Stability against breakup of charges (+2, −1, −1, −1) of masses (2, 2, 2, 1)

Four point charges move in continuous three-dimensional space, with H = Σ pᵢ²/2mᵢ + Σᵢ<ⱼ qᵢqⱼ/rᵢⱼ and ħ = 1. Particles 1 to 4 have charges +2, −1, −1, −1 and masses 2, 2, 2, 1. E is the bottom of the spectrum, at zero total momentum, with identical particles symmetric in space. Labels such as 12 name groups of particles. Is there a bound state, and by how much?

All bounds are rounded outwards (lower ones down, upper ones up). Percentages come from the printed numbers and, except the first trial function's, are rounded down.

By the HVZ theorem the continuum starts at the lowest breakup into two fragments. A trial energy proves binding only against lower bounds on those. A fragment with no attraction counts as 0, and a pair with attraction −g/r and ν = 1/mᵢ + 1/mⱼ has −g²/(2ν). Triples are bounded below by a verified local energy (Barta) or by their pairs. Upper bounds come from Gaussians or from their own breakups. Rounded outwards:
12, 13: g = 2, ν = 1, energy −2
14: g = 2, ν = 1.5, energy [−1.33334, −1.33333]
123: [−2.95502, −2.94196], at least 47% below its pair 12
124, 134: [−2.49744, −2.49200], at least 24% below its pair 12

The breakups, up to symmetry, are:
fragments | their charges | energy
123 + 4 | 0, −1 | [−2.95502, −2.94196]
124 + 3 | 0, −1 | [−2.49744, −2.49200]
12 + 34 | +1, −2 | −2
14 + 23 | +1, −2 | [−1.33334, −1.33333]
234 + 1 | −3, +2 | 0
The lowest is 123 + 4.

A first trial function is exp(−Σ aᵢⱼrᵢⱼ²), with a₁₂ = a₁₃ = 0.77, a₁₄ = 0.0034 and the rest zero. Its kinetic energy is (3/2)Σaν ≈ (3/2)(2 × 0.77 × 1 + 0.0034 × 1.5) ≈ 2.318. Each ⟨1/r⟩ is √(8/(πΩ)), where Ω is the pair's resistance in a network of conductances aᵢⱼ: Ω₁₂ = Ω₁₃ = 1.299, Ω₁₄ = 294.1, Ω₂₃ = 2.597, Ω₂₄ = Ω₃₄ = 295.4. The potential energy is −4 × 1.400 − 2 × 0.09305 + 0.9902 + 2 × 0.09285 ≈ −4.610. The total, about −2.292, is 22% short of −2.95502.

Sums of such Gaussians, symmetrized and with every aᵢⱼ locally optimized as a random search adds terms, under a growing cap on their widths, give in ball arithmetic the upper bounds U. Margins are relative, and rounded down.
Gaussians | U | margin below −2.95502 | below −2.94196 (no proof) | seconds
1 | −2.593 | −12.3% | −11.9% | 0.04
3 | −2.897 | −1.97% | −1.53% | 0.2
8 | −2.935 | −0.678% | −0.237% | 0.6
20 | −2.94036 | −0.497% | −0.0544% | 1.5
60 | −2.94149 | −0.458% | −0.0160% | 3.5
200 | −2.94183 | −0.447% | −0.00442% | 14

The best U stays 1.3×10⁻⁴ above the fragments' upper bound, with ⟨r₂₄⟩ = 98 in the last trial state. So no binding is found, though these bounds don't exclude it. A separate splitting of H into triples gives E ≥ −3.0100, so the binding energy is at most 0.0681.